Testing a bound from the variance for a sextic double well

A particle on the line has H = −d²/dx² + V with V = x⁶/2 + 4x³ − 2x (ħ²/2m = 1). E₀ is its lowest energy. The state ψ = φ = e^(−x²) has mean energy η and variance σ². Let C = η − σ²/4, which is Temple's formula with the gap above φ in the harmonic problem whose lowest state is φ. Prove or refute the claim E₀ ≥ C.

Bounds are rounded outwards (lower ones down, upper ones up), energy variances are rounded up, and in the proof C is rounded towards E₀. Percentages come from the rounded numbers as printed.

For ψ = φ = e^(−x²), (H − 1)ψ = (x⁶/2 + 4x³ − 4x² − 2x + 1)φ. Averaging over the normalized φ², x is Gaussian with mean 0 and variance 1/4, so ⟨x⟩ = 0, ⟨x²⟩ = 1/4, ⟨x³⟩ = 0, ⟨x⁵⟩ = 0, ⟨x⁶⟩ = 15/64, ⟨x⁷⟩ = 0, ⟨x⁸⟩ = 105/256, ⟨x⁹⟩ = 0 and ⟨x¹²⟩ = 10395/4096. Then
  (ψ, (H − 1)ψ) = ⟨x⁶/2 + 4x³ − 4x² − 2x + 1⟩ = 15/128 − 1 + 1 = 15/128
  ‖(H − 1)ψ‖² = ⟨x¹²/4 + 4x⁹ − 4x⁸ − 2x⁷ + 17x⁶ − 32x⁵ + 24x³ − 4x² − 4x + 1⟩ = 10395/16384 − 105/64 + 255/64 − 1 + 1 = 48795/16384
so η = 1 + 15/128 = 143/128 and σ² = 48795/16384 − (15/128)² < 2.97. Exactly, σ² = 24285/8192, so C = 143/128 − (24285/8192)/4 = 12323/32768 > 0.37. Temple's inequality would need a proof that the rest of the spectrum lies above 143/128 + 4 = 655/128.

Take ψ = φ = e^(−(x + 1)²), so that ψ′/φ = −2x − 2. Averaging over the normalized φ², x is Gaussian with mean −1 and variance 1/4, so ⟨x⟩ = −1, ⟨x²⟩ = 5/4, ⟨x³⟩ = −7/4 and ⟨x⁶⟩ = 499/64. Then
  kinetic = ⟨4x² + 8x + 4⟩ = 5 − 8 + 4 = 1
  potential = ⟨x⁶/2 + 4x³ − 2x⟩ = 499/128 − 7 + 2 = −141/128
and E₀ ≤ 1 − 141/128 = −13/128 < −0.10. That is less than C, so the claim is false.

A valid lower bound. For real W(x), integrating ‖ψ′ + Wψ‖² by parts gives H = A†A + U, with A = d/dx + W and U = V + W′ − W². As A†A ≥ 0, E₀ ≥ inf U, and a number lies under U if the difference can be written with no negative term. With W = kx³ + bx + a, U = (1/2 − k²)x⁶ − 2bkx⁴ + (4 − 2ak)x³ + (3k − b²)x² − (2ab + 2)x + b − a², and inf U is largest near a = 0.553, b = −0.816 and k = 0.704. For W = 7x³/10 − 9x/10 + 1/2,
  W′ = 21x²/10 − 9/10 and W² = 49x⁶/100 − 63x⁴/50 + 7x³/10 + 81x²/100 − 9x/10 + 1/4
  U = x⁶/100 + 63x⁴/50 + 33x³/10 + 129x²/100 − 11x/10 − 23/20
  U + 11/8 = (x + 3/2)²[(1/100)x²(x − 3/2)² + (261/200)(x − 41/174)² + 611/46400] + (1/16)(x + 43/200)² + 18851/640000 ≥ 0
so E₀ ≥ −11/8 > −1.38.

So −1.38 ≤ E₀ ≤ −0.10, a gap of 32% of the zero-point energy (4.05). Numerically (uncertified) E₀ ≈ −0.816. On the same scale the lower bound misses it by 14%, and the upper by 18%. C ≈ 0.376 lies above the numerical E₀ by 29% of that scale. The next level is near 1.82, against η ≈ 1.12.